Weighted clusters for the spin-1/2 ring-exchange model on the Union Jack lattice, J = (1, 1), K = 1

Spins 1/2 sit on the infinite Union Jack lattice (the dual of the tiling 4.8²). Its 2D cell has two sites (A, B), and A(1,0) is A shifted by (1,0) cells. Each cell's six bonds form two symmetry classes:
class 1, J₁ = 1: A–A(1,0), A–A(0,1) (making a connected net)
class 2, J₂ = 1: A–B, A–B(1,0), A–B(0,−1), A–B(1,−1) (making a connected net)
H = Σ J Sᵢ·Sⱼ + K Σ R counts each bond once, with K = 1 and ħ = 1. Each cell has a term R on the ring A–A(0,1)–A(1,1)–A(1,0). It is the cyclic permutation of the four spins plus its inverse. Bound the ground-state energy per site, e.

Bounds are rounded outwards (lower ones down, upper ones up). Unless stated otherwise, gaps and percentages come from the printed numbers.

Let c₁, c₂ be the means of ⟨S·S⟩ over each class and r that of ⟨R⟩ over the rings. Then e = c₁ + 2c₂ + 0.5 r. One bond has S·S = −3/4, 1/4 at total spin 0, 1, with levels −0.75, 0.25. R lies between −2 and 2. Term by term, e ≥ −3 × 0.75 − (1/2) × 2 = −3.2500.

Any state bounds e from above. These repeat a unit along the given cell vectors, perhaps with commuting or disjoint gates on top, so that interval arithmetic can evaluate them on the infinite lattice.
optimized unit | repeated by | e ≤
four unentangled spins | (1,1) (1,−1) | −0.3488
one 16-site cluster | (2,2) (2,−2) | −0.6986
one 16-site cluster joined by three 4-site gates | (2,2) (2,−2) | −0.7619

For Anderson's cluster bound, spread one cell's total couplings, 2 for c₁, 4 for c₂ and 1 for r, over the matching terms in a cluster, to make an operator W. Averaged over its symmetry copies, ⟨W⟩ = 2e in the ground state, so e ≥ λ/2 for its lowest eigenvalue λ. The weights can be tuned, and other terms added with weights that cancel over equivalent places, since neither changes that average. These are six of 50 clusters tried with tuned weights, each the best trade-off of bound and simplicity in its size range, except V, picked as a weaker contrast:
I, a triangle with four of its eleven neighbours: A, B, A(0,1), A(−1,0), A(−1,1), A(1,0), A(1,1)
II, a class-1 bond with seven of its twelve neighbours: A, A(1,0), B(1,0), B(1,−1), A(0,1), A(0,−1), A(1,1), A(1,−1), A(2,0)
III, B with its four neighbours and six further sites: B, A(−1,1), A, A(−1,0), A(0,1), B(−1,0), B(0,1), A(−2,0), A(0,2), A(−2,1), A(−1,2)
IV, A with its eight neighbours and four further sites: A, B, B(1,0), B(0,−1), B(1,−1), A(1,0), A(−1,0), A(0,1), A(0,−1), A(1,1), A(1,−1), A(−1,1), A(−1,−1)
V, B with its four neighbours and eight further sites: B, A, A(−1,0), A(0,1), A(−1,1), B(1,0), B(−1,0), B(0,1), B(0,−1), B(1,1), B(1,−1), B(−1,1), B(−1,−1)
VI, A with its eight neighbours and five further sites: A, A(−1,0), B, B(0,−1), A(0,1), A(0,−1), A(1,0), B(1,0), B(1,−1), A(−1,1), A(−1,−1), A(−2,0), A(1,1), A(1,−1)

The table has certified lower bounds on e, with the number of free weights in brackets. The gap is from a row's best bound to the best trial state's energy, relative to 0.8869, that state's depth below the infinite-temperature energy 0.125.
cluster | sites | bonds by class | equal weights | tuned weights | added pair terms | added four-site terms | gap | seconds
I | 7 | 7+4 | −1.4536 | −1.4081 (6) | −1.3962 (7) | −1.3610 (22) | 68% | 0.1
II | 9 | 8+8 | −1.4236 | −1.3293 (7) | −1.2984 (14) | −1.2154 (108) | 51% | 1
III | 11 | 10+12 | −1.2987 | −1.1735 (11) | −1.1512 (22) | not run | 44% | 0.5
IV | 13 | 12+16 | −1.1905 | −1.0851 (3) | −1.0785 (6) | −1.0120 (53) | 28% | 7
V | 13 | 4+16 | −1.5799 | −1.5744 (2) | −1.5707 (6) | −1.5663 (53) | 91% | 6
VI | 14 | 13+16 | −1.1815 | −1.0834 (15) | −1.0611 (39) | not run | 34% | 11
On IV, tuned weights close 25% of the gap from −1.1905, added pair terms 1.5% and added four-site terms 16%. The 11 sites of III beat the 13 of V by 0.4151.

Number the sites of VI from 1 to 14. Each row's terms share its weight evenly.
for | terms | equal weight | mean in a ground state of that W | tuned weight
c₁ | 1–2 | 2/13 | −0.086 | 0.66
c₁ | 1–5, 1–6 | 4/13 | −0.115 | 1.26
c₁ | 1–7 | 2/13 | −0.134 | 0.66
c₁ | 2–10, 2–11 | 4/13 | −0.217 | −0.12
c₁ | 2–12 | 2/13 | −0.131 | 0.07
c₁ | 5–10, 6–11 | 4/13 | −0.262 | −0.21
c₁ | 5–13, 6–14 | 4/13 | −0.195 | −0.13
c₁ | 7–13, 7–14 | 4/13 | −0.232 | −0.19
c₂ | 1–3, 1–4 | 0.5 | −0.167 | 1.38
c₂ | 1–8, 1–9 | 0.5 | −0.159 | 1.35
c₂ | 2–3, 2–4 | 0.5 | −0.201 | 0.33
c₂ | 3–5, 4–6 | 0.5 | −0.165 | 0.25
c₂ | 3–10, 4–11 | 0.5 | −0.190 | 0.1
c₂ | 5–8, 6–9 | 0.5 | −0.187 | 0.24
c₂ | 7–8, 7–9 | 0.5 | −0.153 | 0.25
c₂ | 8–13, 9–14 | 0.5 | −0.257 | 0.1
r | 2–10–5–1, 11–2–1–6 | 0.5 | −1.251 | 0.5
r | 1–5–13–7, 6–1–7–14 | 0.5 | −1.260 | 0.5
Equal weights let c₂ be −0.257 on 8–13 but −0.153 on the equivalent 7–8. Tuning gives these two terms the weights 0.050 and 0.13, and both means become −0.162 in a mixture of the tuned W's lowest states. For total Sᶻ = 0, 1, 2, 3, 4, W's lowest levels are −2.1669, −2.1669, −2.1669, −2.1416, −2.1123, and no other sector goes below the least of them. With these rounded weights, interval Cholesky factorization proves W ≥ −2.1670, so e ≥ −1.0835. The table's −1.0834 comes from a separate certificate, with the weights tuned to seven decimals.

That optimum still tells apart operators that the lattice makes equivalent. Added terms equalize the sets (a), (b) and (c) in turn, each the best of up to four tried, using 17 of the 24 further free weights.
set | added terms | mean just before its turn | weight
(a) | S·S on 1–12 | −0.042 | 0.339
(a) | S·S on 2–7 | −0.107 | 0.052
(a) | S·S on 5–6 | −0.131 | 0.041
(a) | S·S on 10–11 | −0.212 | −0.112
(a) | S·S on 10–13, 11–14 | −0.174 | −0.218
(a) | S·S on 13–14 | −0.205 | −0.102
(b) | S·S on 2–8, 2–9 | 0.017 | 0.015
(b) | S·S on 3–6, 4–5 | 0.016 | −0.011
(b) | S·S on 3–7, 4–7 | 0.018 | 0.013
(b) | S·S on 3–11, 4–10 | −0.031 | −0.044
(b) | S·S on 3–12, 4–12 | 0.196 | 0.194
(b) | S·S on 3–13, 4–14 | −0.035 | −0.071
(b) | S·S on 5–9, 6–8 | 0.020 | 0.002
(b) | S·S on 8–10, 9–11 | −0.029 | −0.041
(b) | S·S on 8–14, 9–13 | −0.024 | −0.057
(c) | S·S on 2–13, 2–14 | −0.014 | −0.011
(c) | S·S on 5–11, 6–10 | −0.015 | −0.009
(c) | S·S on 5–12, 6–12 | 0.041 | 0.078
(c) | S·S on 5–14, 6–13 | −0.016 | −0.025
(c) | S·S on 7–10, 7–11 | −0.016 | −0.033
The 18 earlier weights are now 0.714, 1.203, 0.584, −0.088, 0.17, −0.211, −0.196, −0.176, 1.235, 1.155, 0.461, 0.288, 0.147, 0.299, 0.264, 0.151, 0.497, 0.503. With this rounding, W ≥ −2.1244, so e ≥ −1.0622, a gain of 0.0213. With unrounded weights, the three steps bring 40%, 55% and 5% of the gain. The table's −1.0611 comes from a separate certificate, with all 39 free weights tuned to seven decimals.

The best lower bound is the table's entry for IV with added four-site terms, whose certificate isn't printed. So −1.0120 ≤ e ≤ −0.7619, which is 0.4131 to 0.6632 below the unentangled state's −0.3488. Diagonalizing 20 sites with periods (3,−1) (1,3) gives an uncertified −0.8678.
uncertified mean | optimum of cluster IV | best trial state | difference × coefficient in e
c₁ | −0.1612 | −0.1476 | 0.0136
c₂ | −0.1505 | −0.1217 | 0.0576
r | −1.0994 | −0.7418 | 0.1788
The last column adds up to 0.2500, which differs from cluster IV's gap of 0.2501 owing to rounding.

Retuning cluster IV, without added terms, at other values of K gives these bounds, beside its uncertified means:
K | e ≥ | c₁ | c₂ | r
0.25 | −0.6768 | −0.16 | −0.21 | −0.81
0.5 | −0.7970 | −0.17 | −0.17 | −1.11
0.75 | −0.9388 | −0.17 | −0.17 | −1.16
1.25 | −1.2347 | −0.17 | −0.16 | −1.21
1.5 | −1.3886 | −0.16 | −0.14 | −1.25
2 | −1.7063 | −0.16 | −0.13 | −1.29
Used as a trial state at another K, the original ground state has energy e + (0.5 r)(K − 1), which can't be below that row's bound. Since e ≤ −0.7619, K = 2 gives r ≥ (−1.7063 + 0.7619)/0.5 ≥ −1.889 and K = 0.25 gives r ≤ (−0.6768 + 0.7619)/(−0.375) ≤ −0.226.